The best order of 5 unequal inverse-square repellers in a linear harmonic trap

5 classical particles move on the x axis: 1 of kind A (charge q = 4, trap energy 2x²), 3 of kind B (charge q = 6, trap energy 3x²) and 1 of kind C (charge q = 9, trap energy 4.5x²). A pair at distance r adds qq′/r². Find the order in the ground state, and enclose its energy E₀.

Bounds, including the cost of other orders, are rounded outwards (lower ones down, upper ones up), and the closest rival's energy down and its slack up. Percentages come from the printed bounds.

Clusters first. Write each trap energy as kx²/2. The k total 31, so Lagrange's identity bounds the trap energy below by Σ_pairs kk′r²/62, and each pair can be minimized alone.
pair | number | energy | best r | minimum
AB | 3 | (12/31)r² + 24/r² | 2.806 | 6.0960
AC | 1 | (18/31)r² + 36/r² | 2.806 | 9.1440
BB | 3 | (18/31)r² + 36/r² | 2.806 | 9.1440
BC | 3 | (27/31)r² + 54/r² | 2.806 | 13.7160
So E₀ ≥ 96.01. The sum of a triple's three such pair energies has the minimum (certified as below) ABB 25.727 (×3), ACB 33.898 (×3), BBB 33.597 (×1), BCB 43.614 (×3). Each pair lies in 3 triples, and dividing the total by 3 gives E₀ ≥ 114.43. The 5 clusters of 4, divided by 3, give 131.52.

In a fixed order each pair energy is convex in x′ − x, so it lies above its tangent at trial positions, a constant force 2qq′/r³. The particles then decouple. With G the net force on one from the others, minimizing kx²/2 − Gx gives E ≥ E_trial − Σ (kx − G)²/(2k) for that whole order. Take ABCBB at −3.54, −1.94, −0.22, 1.48, 3.15. For each later particle, a row gives the distance, the pair energy and the force on that particle.
A₁ | 1.6, 9.375, 11.719 | 3.32, 3.266, 1.968 | 5.02, 0.952, 0.379 | 6.69, 0.536, 0.16
B₂ | 1.72, 18.253, 21.225 | 3.42, 3.078, 1.8 | 5.09, 1.39, 0.546
C₃ | 1.7, 18.685, 21.982 | 3.37, 4.755, 2.822
B₄ | 1.67, 12.908, 15.459
particle | G | kx | slack
A₁ | −14.226 | −14.16 | 0.00054
B₂ | −11.852 | −11.64 | 0.0037
C₃ | −1.611 | −1.98 | 0.0076
B₄ | 8.702 | 8.88 | 0.0026
B₅ | 18.987 | 18.9 | 0.00063
The rows' pair energies sum to 14.129 + 22.721 + 23.44 + 12.908, and the trap adds 72.911. The minimum for ABCBB is therefore in [146.093, 146.109].

trial for ABCBB | lower | upper | gap/E₀
equal spacing 1.7 from −3.6, matched to the equilibrium | 144.5 | 146.3 | 1.2%
equilibrium rounded to 0.1 | 145.82 | 146.16 | 0.23%
equilibrium rounded to 0.01 | 146.093 | 146.109 | 0.011%
equilibrium rounded to 0.001 | 146.107755 | 146.107842 | 6.0×10⁻⁵%
Measured from the final upper bound, the cluster bounds leave 34%, 22% and 10%.

The closest rival, ABBCB, taken at −3.59, −2, −0.48, 1.2, 3.08, has the unbalanced forces 0.006, −0.406, 0.605, −0.326, 0.08, so it can't go below its energy less its slack, 146.991 − 0.051 = 146.94. Certifying all 10 orders (up to reflection) at their equilibria, in interval arithmetic, took 0.01 s.
rank | order | spacings | E, at least
1 | ABCBB | 1.60, 1.73, 1.70, 1.67 | 146.107831
2 | ABBCB | 1.59, 1.53, 1.67, 1.88 | 146.989
3 | ACBBB | 1.81, 1.68, 1.50, 1.66 | 147.66
4 | BACBB | 1.49, 1.54, 1.69, 1.67 | 148.41
5 | BABCB | 1.47, 1.36, 1.66, 1.88 | 149.50
6 | BBACB | 1.65, 1.34, 1.49, 1.87 | 150.14
7 | ABBBC | 1.58, 1.51, 1.48, 1.76 | 150.68
8 | BABBC | 1.47, 1.35, 1.47, 1.75 | 153.25
9 | BBBAC | 1.65, 1.48, 1.32, 1.57 | 153.58
10 | BBABC | 1.64, 1.32, 1.31, 1.74 | 154.11
The first equilibrium's energy is at most 146.107832. So 146.107831 ≤ E₀ ≤ 146.107832, and the ground state is ABCBB. Any inequivalent order costs at least 0.88 more, about 0.60% of E₀.